The magnetization curve of the spin-3/2 Heisenberg comb

Each cell n ∈ ℤ has spins aₙ and bₙ of length 3/2 (ħ = 1), and

H = H₀ − h Sᶻ_total, with H₀ = Σₙ [aₙ·aₙ₊₁ + 0.25 aₙ·bₙ].

Bound M, the ground state's Sᶻ per cell, for h ≥ 0.

Bounds on energies, M and h are rounded outwards (lower ones down, upper ones up). Widths come from the printed bounds.

Let e(h) be the ground-state energy per cell. At h = 4, the translates of

K = a₁·a₂ + 0.25 a₁·b₁ − 2.25 aᶻ₁ − 1.75 aᶻ₂ − 4 bᶻ₁

add up to H. The lowest sectors of K begin at −9.803 for total Sᶻ = 3/2 (10 states), −10.5941 for 5/2 (6), −10.390 for 7/2 (3) and −9.1875 for 9/2 (1). So e(4) ≥ −10.595.

Below, L ≤ e comes in the same way from clusters of up to five spins, with the best added operator that cancels between translates. These are separate certificates, which are not printed, and L(4) = −10.325 improves on the bound from K. A matrix-product state with ⟨H₀⟩ ≤ ε and magnetization m (both rounded safely) gives e ≤ U = ε − hm, rounded up. Reversing all spins shows that M ≥ 0 for h > 0. A ground state at h is a trial state at h′, so (h′ − h)M ≤ U(h) − L(h′), and the best h′ on each side gives the last column. A cluster certificate proves M = 3 for h > 6.399.

h | ε | m | U | L | proved M
0 | −3.3213 | 0 | −3.3213 | −3.469 | within ±1.10
0.5 | −3.0766 | 1.2828 | −3.718 | −3.869 | 0.49 to 1.68
1 | −2.9032 | 1.5315 | −4.4347 | −4.598 | 1.13 to 1.82
1.5 | −2.7433 | 1.66 | −5.2333 | −5.389 | 1.36 to 1.96
2 | −2.5288 | 1.7826 | −6.094 | −6.253 | 1.49 to 2.08
2.5 | −2.2531 | 1.9051 | −7.0158 | −7.19 | 1.62 to 2.19
3 | −1.9128 | 2.0288 | −7.9992 | −8.184 | 1.74 to 2.33
3.5 | −1.5053 | 2.1541 | −9.0446 | −9.2 | 1.86 to 2.42
4 | −1.0304 | 2.2808 | −10.1536 | −10.325 | 1.97 to 2.52
4.5 | −0.4856 | 2.409 | −11.3261 | −11.491 | 2.12 to 2.67
5 | 0.1346 | 2.5395 | −12.5629 | −12.666 | 2.24 to 2.75
5.5 | 0.8309 | 2.6721 | −13.8656 | −13.988 | 2.39 to 2.83
6 | 1.6196 | 2.8092 | −15.2356 | −15.321 | 2.56 to 2.91
6.5 | 2.8125 | 3 | −16.6875 | −16.6875 | 3

The trial magnetization rises at every step of this grid until it saturates.

At h = 3, the rows 2 and 4 give (−6.253 + 7.9992)/1 ≤ M ≤ (−7.9992 + 10.325)/1. That interval depends on the cluster (a run of sites in the order a₁, b₁, a₂, …) as follows. The row a₁b₁a₂ beats the −10.595 of K on the same cluster, because K has only simple weights and no other added operator.

best of up to three clusters of each length, by the sum of both L | L(2) | L(4) | M(3) | width, as a part of saturation | time
a₁b₁a₂ | −6.807 | −10.591 | 1.19 to 2.60 | 47% | 0.1 s
a₁…b₂ | −6.802 | −10.59 | 1.19 to 2.60 | 47% | 0.3 s
first table (up to 5 spins) | −6.253 | −10.325 | 1.74 to 2.33 | 20% | 5 s

The rounded table can't prove an exactly flat plateau, but it limits how wide one can be. A state of magnetization M has ⟨H₀⟩ ≥ L + hM for every row of the first table. To be a ground state it must lie at or below every trial energy, which is possible only between the fields listed here for chosen values of M.

M | ⟨H₀⟩ ≥ | lowest h | highest h
0 | −3.469 | 0 | (−3.0766 + 3.469)/1.2828 ≤ 0.31
1 | −3.369 | 0 | (−2.9032 + 3.369)/(1.5315 − 1) ≤ 0.88
2 | −2.184 | (−2.184 + 2.7433)/(2 − 1.66) ≥ 1.64 | (−1.0304 + 2.184)/(2.2808 − 2) ≤ 4.11